Proving the ground-state spin of a hexagonal bipyramid as a site energy varies

The eight sites have one orbital each, and the 18 bonds are 1–2–…–7, 1–6, 1–7, 1–8, 2–7, 2–8, 3–7, 3–8, 4–7, 4–8, 5–7, 5–8 and 6–8. The Hamiltonian is H = −t Σ hᵢⱼ + U Σ nᵢ↑nᵢ↓, where hᵢⱼ = Σσ (c†ᵢσ cⱼσ + h.c.) hops along a bond. Here t = 1 and U = 8, so energies are in units of t.

Let H(λ) be this Hamiltonian with the energy of sites 1, 2, 3 and 4 raised by λ. E(S) is the finite model's lowest energy with four electrons and total spin S. Which spin is lowest at each point of 1 ≤ λ ≤ 4?

Lower bounds are rounded down, intervals where the spin is proved are rounded inwards, and those that contain a crossing outwards. Percentages come from the printed intervals.

Values on a grid prove nothing in between, but each E is a minimum of functions linear in λ, and so is concave. It therefore lies above the chord through any two lower bounds, between their points, and below the straight line ⟨H(λ)⟩ of any one trial state, whose slope is that state's occupation of the shifted sites. The lower bounds below come from verified Cholesky factorizations (the numbers of multiplets are 336 for S = 0 and 378 for S = 1; 0.4 s in all), and the lines from the lowest state at each point, rounded upwards.

λ | E(0) ≥ | line above E(0) | E(1) ≥ | line above E(1) | other spins ≥
1 | −7.4135 | −9.0009 + 1.5876λ | −7.6277 | −9.4553 + 1.8278λ | −5.0023
2 | −5.9911 | −8.5269 + 1.268λ | −5.9949 | −8.8571 + 1.4312λ | −3.7816
2.2 | −5.7434 | −8.404 + 1.2095λ | −5.7168 | −8.6891 + 1.3512λ | −3.5868
3 | −4.8677 | −7.8114 + 0.9813λ | −4.7558 | −7.9361 + 1.0602λ | −2.9447
4 | −4.1071 | −6.1221 + 0.5038λ | −3.9576 | −6.6133 + 0.664λ | −2.3709

The lines above E(0) from λ = 3 and 4 meet at λ ≈ 3.5378, at a height of −4.3398. The nearest rival chord, under E(1), is at −4.3265 there and clears both ends too, so S = 0 on that whole interval. Between λ = 2 and 2.2, the chord under E(0) minus the line −8.8571 + 1.4312λ above E(1) goes from 0.0036 to −0.03494, which gives S = 1 from 2 up to 2.018. Between λ = 2.2 and 2, the chord under E(1) minus the line −8.404 + 1.2095λ above E(0) goes from 0.0263 to −0.0099, which gives S = 0 from 2.2 down to 2.055. The points were chosen one at a time, each near the middle of a long stretch that was still open. Using every interval's chords and the lines from its two ends, they decide this much:

point added | proved | share of the range left open
1 and 4 | S = 1 on (1, 1.29); S = 0 on (3.8, 4) | 84%
2 | S = 1 on (1, 2); S = 0 on (3.72, 4) | 57%
3 | S = 1 on (1, 2.01); S = 0 on (2.57, 4) | 19%
2.2 | S = 1 on (1, 2.018); S = 0 on (2.033, 4) | 0.50%

The triplet and the singlet cross somewhere in 2.018 ≤ λ ≤ 2.033. At λ = 2 their lines' slopes are 1.4312 and 1.268, so raising λ favours the singlet.